The bottom of a frustrated band on an infinite decorated chain of four sites per cell

The operator cᵢ† puts a particle on site i. H is the sum of h over all shifts of the site numbers by multiples of 4. Enclose the lowest one-particle energy E₀ for
  (a) h = (c₁†c₄ − c₁†c₅ + c₂†c₃ − c₂†c₄ + c₃†c₅ + c₃†c₆ + c₄†c₅ + 2c₄†c₆ + h.c.) − c₁†c₁ − c₂†c₂ − c₃†c₃ + c₄†c₄
  (b) h = (c₁†c₄ + c₁†c₅ + c₂†c₃ − c₂†c₄ + c₃†c₅ + c₃†c₆ − c₄†c₅ − c₄†c₆ + h.c.) + 2c₂†c₂ + 2c₄†c₄
  (c) h = (c₁†c₄ − c₁†c₅ − c₂†c₃ − c₂†c₄ + c₃†c₅ + c₃†c₆ − 2c₄†c₅ − 2c₄†c₆ + h.c.) + c₁†c₁ + c₂†c₂ − c₃†c₃
  (d) h = (2c₁†c₄ − c₁†c₅ + 2c₂†c₃ + c₂†c₄ + c₃†c₅ − c₃†c₆ − c₄†c₅ + c₄†c₆ + h.c.) + c₁†c₁ + c₂†c₂ + c₃†c₃ + c₄†c₄

Bounds, including intermediate ones, are rounded outwards (lower ones down, upper ones up). Percentages come from the rounded numbers as printed.

(a) For amplitudes that gain a phase z = exp(ik) per cell, H becomes
  [−1 − z − z⁻¹, 0, z⁻¹, 1 + z⁻¹]
  [0, −1, 1 + z⁻¹, −1 + 2z⁻¹]
  [z, 1 + z, −1, 0]
  [1 + z, −1 + 2z, 0, 1]
Making every hopping negative can only lower E₀, as replacing ψ by |ψ| shows. The least ratio Hψ/ψ of any positive ψ is then a lower bound (Barta). With all hoppings negative and z = 1, (9, 8, 6, 7) goes to (−47, −41, −31, −35), so E₀ ≥ −47/9 ≥ −5.23.

With the true signs, and x = cos k in [−1, 1], the leading minors of H + 4.5 are
  −2x + 3.5 ≥ 1.5, least at x = 1
  −7x + 12.25 ≥ 5.25, least at x = 1
  4x² − 27.5x + 32.375 ≥ 8.875, least at x = 1
  −10x² − 91.75x + 105.3125 ≥ 3.5625, least at x = 1
The last is never negative and the others are positive, so by Sylvester's criterion E₀ ≥ −4.5. But det(H + 4.4) = −9.6x² − 82.848x + 89.2416 is −3.2064 at x = 1, so a level lies below −4.4.

Hence −4.5 ≤ E₀ ≤ −4.4, a gap of 2.6% of the upper bound's depth below the spectrum's mean (at −1/2). Numerically (uncertified) E₀ ≈ −4.4495, so the lower bound has 51% of the slack.

(b) Now H(z) is
  [z + z⁻¹, 0, z⁻¹, 1 − z⁻¹]
  [0, 2, 1 + z⁻¹, −1 − z⁻¹]
  [z, 1 + z, 0, 0]
  [1 − z, −1 − z, 0, 2]
With all hoppings negative and z = 1, (8, 3, 4, 4) goes to (−28, −10, −14, −14), so E₀ ≥ −7/2 = −3.5.

With the true signs, the leading minors of H + 3.2 are
  2x + 3.2 ≥ 1.2, least at x = −1
  10.4x + 16.64 ≥ 6.24, least at x = −1
  −4x² + 22.88x + 41.648 ≥ 14.768, least at x = −1
  −33.6x² + 120.976x + 164.8096 ≥ 10.2336, least at x = −1
So E₀ ≥ −3.2. But det(H + 3.1) = −32.8x² + 111.242x + 143.4861 is −0.5559 at x = −1, so a level lies below −3.1.

Hence −3.2 ≤ E₀ ≤ −3.1, a gap of 2.4% of the upper bound's depth below the spectrum's mean (at 1). Numerically E₀ ≈ −3.1055, so the lower bound has 95% of the slack.

(c) Now H(z) is
  [1 − z − z⁻¹, 0, z⁻¹, 1 − 2z⁻¹]
  [0, 1, −1 + z⁻¹, −1 − 2z⁻¹]
  [z, −1 + z, −1, 0]
  [1 − 2z, −1 − 2z, 0, 0]
With all hoppings negative and z = 1, (8, 7, 6, 9) goes to (−41, −32, −28, −45), so E₀ ≥ −41/8 ≥ −5.13.

With the true signs, the leading minors of H + 3.1 are
  −2x + 4.1 ≥ 2.1, least at x = 1
  −8.2x + 16.81 ≥ 8.61, least at x = 1
  −4x² − 5.02x + 23.001 ≥ 13.981, least at x = 1
  4.4x² − 2.562x + 2.2031 ≥ 1.8301, least at x ≈ 0.291
So E₀ ≥ −3.1. But det(H + 3) = 4x² − 3 is −3 at x = 0, so a level lies below −3.

Hence −3.1 ≤ E₀ ≤ −3, a gap of 3.1% of the upper bound's depth below the spectrum's mean (at 1/4). Numerically E₀ ≈ −3.0627, so the upper bound has 63% of the slack.

(d) Now H(z) is
  [1 − z − z⁻¹, 0, z⁻¹, 2 − z⁻¹]
  [0, 1, 2 − z⁻¹, 1 + z⁻¹]
  [z, 2 − z, 1, 0]
  [2 − z, 1 + z, 0, 1]
With all hoppings negative and z = 1, (8, 6, 5, 7) goes to (−34, −23, −21, −29), so E₀ ≥ −17/4 = −4.25.

With the true signs, the leading minors of H + 2.3 are
  −2x + 3.3 ≥ 1.3, least at x = 1
  −6.6x + 10.89 ≥ 4.29, least at x = 1
  −8x² + 1.42x + 16.137 ≥ 6.717, least at x = −1
  −13.2x² − 0.334x + 18.0221 ≥ 4.4881, least at x = 1
So E₀ ≥ −2.3. But det(H + 2.2) = −12.8x² + 0.704x + 12.7376 is −0.7664 at x = −1, so a level lies below −2.2.

Hence −2.3 ≤ E₀ ≤ −2.2, a gap of 3.1% of the upper bound's depth below the spectrum's mean (at 1). Numerically E₀ ≈ −2.2142, so the lower bound has 86% of the slack.